Building Bazley's bound for ¹Σ⁺, ³Σ⁺ and ³Π in Li₂He₂⁸⁺ (line with spacings R, 3R/2 and R, R = 1 bohr)

Two electrons move in the continuum around fixed nuclei: Li(1), He(1), Li(2) and He(2) lie on a line in that order, with spacings R, 3R/2 and R, where R = 1. In atomic units Ĥ = h₁ + h₂ + 1/r₁₂, with h = −∇²/2 − 3/r_Li(1) − 2/r_He(1) − 3/r_Li(2) − 2/r_He(2). Energies omit the nuclear repulsion, 2·6/1 + 6/1.5 + 4/2.5 + 9/2.5 + 6/3.5 ≈ 22.914. The point group is C∞v, of whose rotations about the z axis only multiples of 45° are used to sort the states. In each of the sectors ¹Σ⁺ (totally symmetric), ³Σ⁺ and ³Π (transforming like x), the levels are E₀ ≤ E₁ ≤ …, with each multiplet counted once. Which configurations carry the lower bound on E₀?

Bounds are rounded outwards (lower ones down, upper ones up), and M's diagonal is rounded up with a margin. Gaps and percentages come from the printed numbers.

The states of h below −3.17 are counted by the eigenvalues above 1 of its Birman–Schwinger kernel. Expanding that in 1540 Sturmians, with a bound on the rest, shows that eigenvalue number 16 is at most 0.983, so there are only 15: 7×σ + 3×π + δ. Gaussian orbitals |i⟩ approximate those, and 4×σ + 3×π more, marked °, allow for correlation. Bounds on their residuals prove h ≥ Σ eᵢ|i⟩⟨i| − 3.17(1 − P), where P projects on all 25. These are the main ones used below, with their radius about the centre of charge, their mean inverse distance from each kind of centre (which shows where they sit) and their e:

orbital | √⟨r²⟩ | ⟨1/r_Li(1)⟩ | ⟨1/r_He(1)⟩ | ⟨1/r_Li(2)⟩ | ⟨1/r_He(2)⟩ | e
1σ | 1.07 | 0.44 | 0.71 | 2.87 | 1.06 | −9.105
2σ | 1.50 | 2.50 | 1.40 | 0.55 | 0.35 | −8.603
3σ | 1.26 | 1.39 | 1.75 | 0.74 | 0.59 | −6.760
4σ | 1.78 | 0.47 | 0.68 | 1.21 | 1.98 | −5.871
1π | 1.4 | 0.57 | 0.80 | 0.84 | 0.57 | −4.923
2π | 1.7 | 0.72 | 0.74 | 0.71 | 0.57 | −4.340
5σ | 1.7 | 0.58 | 0.89 | 0.91 | 0.53 | −4.252
7σ | 2.2 | 0.66 | 0.66 | 0.62 | 0.62 | −3.482
3π | 2.0 | 0.61 | 0.61 | 0.60 | 0.59 | −3.350
4π° | 1.7 | 0.59 | 0.80 | 0.95 | 0.54 | −2.738

Without repulsion a configuration has its bare energy, the sum of its e. A state with an electron outside P is only known to lie above −9.105 − 3.17 = −12.275, a ceiling on every bound from these orbitals. Bazley's projection restores part of the repulsion: by Cauchy–Schwarz, 1/r₁₂ is at least the operator that is (Q r₁₂ Q)⁻¹ on a set Q of configurations and 0 elsewhere, so that replacement lowers every level. A bound is set either by an eigenvalue of the matrix inside Q or by something left outside. Q starts from the lowest configuration. Each later step adds the lowest one outside if that holds the bound down, and otherwise the one that gains most at that step. The first few give a certificate: with their bare energies D on a diagonal and a rounded matrix M ≥ Q r₁₂ Q, completing squares in D + M⁻¹ − x leaves as many negative ones as there are eigenvalues below x. That is done with the exact M⁻¹ and shown rounded, without terms under 0.0005, and rounding M and x can leave it a little below the table's row for the same configurations. The conclusions use each table's last row, and not these short certificates.

¹Σ⁺ has 11·12/2 (σ⊗σ) + 6·7/2 (π⊗π) + 1·2/2 (δ⊗δ) = 88 configurations. From above, 256 correlated Gaussians give −17.2597, which leaves 0.9503 to recover from bare (1σ)².

added to Q | its bare energy | bound set by | E₀ ≥ | recovered
(1σ)² | −9.105 − 9.105 = −18.210 | 1σ 2σ | −17.708 | 52.8%
1σ 2σ | −9.105 − 8.603 = −17.708 | Q's matrix | −17.313 | 94.4%
1σ 3σ | −9.105 − 6.760 = −15.865 | Q's matrix | −17.304 | 95.3%
2σ 3σ | −8.603 − 6.760 = −15.363 | Q's matrix | −17.300 | 95.8%
1σ 5σ | −9.105 − 4.252 = −13.357 | Q's matrix | −17.297 | 96.1%
(2σ)² | −8.603 − 8.603 = −17.206 | Q's matrix | −17.295 | 96.3%
2σ 4σ | −8.603 − 5.871 = −14.474 | Q's matrix | −17.294 | 96.4%
all 88 |  | Q's matrix | −17.286 | 97.2%

For the first three, with x = −17.305:

rows of M | rows of M⁻¹, to four decimals | diagonal of D + M⁻¹ − x
0.820  −0.328  −0.018 | 1.3057  0.2116  0.0690 | 0.4007
−0.328  2.168  −0.442 | 0.2116  0.5214  0.1381 | 0.1184
−0.018  −0.442  1.696 | 0.0690  0.1381  0.6264 | 2.0664

The quadratic form is about 2.066(v₃ + 0.033v₁ + 0.067v₂)² + 0.398(v₁ + 0.520v₂)² + 0.0016v₂². Outside Q nothing is below (2σ)² at −17.206, so E₀ ≥ −17.305, against the table's −17.304. Ignoring everything outside Q, (1σ)² alone, with its own ⟨r₁₂⟩, would give the false −18.210 + 1/0.8193 ≈ −16.989. Using only M's diagonal would give −17.247, which is 0.0127 above the upper bound.

³Σ⁺ has 11·10/2 (σ⊗σ) + 6·5/2 (π⊗π) = 70 configurations. From above, 256 correlated Gaussians give −17.2348, which leaves 0.4732 to recover from bare 1σ 2σ.

added to Q | its bare energy | bound set by | E₀ ≥ | recovered
1σ 2σ | −9.105 − 8.603 = −17.708 | Q's matrix | −17.281 | 90.2%
1σ 3σ | −9.105 − 6.760 = −15.865 | Q's matrix | −17.272 | 92.1%
2σ 3σ | −8.603 − 6.760 = −15.363 | Q's matrix | −17.265 | 93.6%
2σ 4σ | −8.603 − 5.871 = −14.474 | Q's matrix | −17.263 | 94.0%
1σ 4σ | −9.105 − 5.871 = −14.976 | Q's matrix | −17.262 | 94.3%
3σ 4σ | −6.760 − 5.871 = −12.631 | Q's matrix | −17.261 | 94.5%
2σ 7σ | −8.603 − 3.482 = −12.085 | Q's matrix | −17.261 | 94.5%
all 70 |  | Q's matrix | −17.257 | 95.3%

For the first three, with x = −17.265:

rows of M | rows of M⁻¹, to four decimals | diagonal of D + M⁻¹ − x
2.342  −0.349  −0.299 | 0.4497  0.0823  0.0816 | 0.0067
−0.349  1.798  0.110 | 0.0823  0.5737  −0.0250 | 1.9737
−0.299  0.110  1.537 | 0.0816  −0.0250  0.6683 | 2.5703

The quadratic form is about 2.570(v₃ + 0.032v₁ − 0.010v₂)² + 1.973(v₂ + 0.042v₁)² + 0.0006v₁². Outside Q nothing is below 1σ 4σ at −14.976, so E₀ ≥ −17.265.

³Π has 11·6 (σ⊗π) + 6·1 (π⊗δ) = 72 configurations. From above, 256 correlated Gaussians give −13.3558, which leaves 0.6722 to recover from bare 1σ 1π.

added to Q | its bare energy | bound set by | E₀ ≥ | recovered
1σ 1π | −9.105 − 4.923 = −14.028 | 2σ 1π | −13.526 | 74.7%
2σ 1π | −8.603 − 4.923 = −13.526 | 1σ 2π | −13.445 | 86.7%
1σ 2π | −9.105 − 4.340 = −13.445 | Q's matrix | −13.418 | 90.7%
1σ 4π° | −9.105 − 2.738 = −11.843 | Q's matrix | −13.407 | 92.4%
1σ 3π | −9.105 − 3.350 = −12.455 | Q's matrix | −13.403 | 93.0%
4σ 1π | −5.871 − 4.923 = −10.794 | Q's matrix | −13.399 | 93.6%
2σ 2π | −8.603 − 4.340 = −12.943 | Q's matrix | −13.397 | 93.9%
all 72 |  | Q's matrix | −13.379 | 96.5%

For the first four, with x = −13.408:

rows of M | rows of M⁻¹, to four decimals | diagonal of D + M⁻¹ − x
1.634  −0.058  −0.398  −0.270 | 0.6651  0.0300  0.1416  0.1062 | 0.0451
−0.058  1.994  −0.142  −0.011 | 0.0300  0.5055  0.0433  0.0092 | 0.3875
−0.398  −0.142  1.946  −0.062 | 0.1416  0.0433  0.5473  0.0409 | 0.5103
−0.270  −0.011  −0.062  1.777 | 0.1062  0.0092  0.0409  0.5804 | 2.1454

The quadratic form is about 2.145(v₄ + 0.049v₁ + 0.004v₂ + 0.019v₃)² + 0.510(v₃ + 0.274v₁ + 0.085v₂)² + 0.384(v₂ + 0.046v₁)² + 0.0008v₁². Outside Q nothing is below 2σ 2π at −12.943, so E₀ ≥ −13.408, against the table's −13.407.

Taking out of the full Q every configuration with an orbital of one symmetry lowers the bounds by:

orbitals | ¹Σ⁺ | ³Σ⁺ | ³Π
σ | 0.924 (to bare (1σ)²) | 0.451 (to bare 1σ 2σ) | 0.649 (to bare 1σ 1π)
π | 0.002 | 0.001 | 0.649 (to bare 1σ 1π)
δ | under 0.001 | unused | 0.002

The full bounds took 12 s. In the vector that attains each (uncertified), the slack comes from the projected repulsion and from replacing h by e. Those two parts reach from the unrounded bound up to that vector's own true energy, and so need not add up to the gap to the Gaussians' upper bound. That gap is also given relative to the ionization energy (the ion's ground energy, from a separate trial function, less this level's upper bound: −9.096 + 17.259 = 8.163 for ¹Σ⁺, −9.096 + 17.234 = 8.138 for ³Σ⁺, −9.096 + 13.355 = 4.259 for ³Π).

sector | leading weights | true − projected repulsion | ⟨h₁ + h₂⟩ − bare | gap
¹Σ⁺ | 1σ 2σ 0.810, (1σ)² 0.164, (2σ)² 0.021 | 0.4936 − 0.4872 = 0.0064 | 0.0209 | 0.0263 (0.32%)
³Σ⁺ | 1σ 2σ 0.996, 1σ 3σ 0.0020, 2σ 3σ 0.00090 | 0.4457 − 0.4443 = 0.0014 | 0.0211 | 0.0222 (0.27%)
³Π | 1σ 1π 0.913, 1σ 2π 0.075, 2σ 2π 0.0040 | 0.5985 − 0.5886 = 0.0099 | 0.0157 | 0.0232 (0.54%)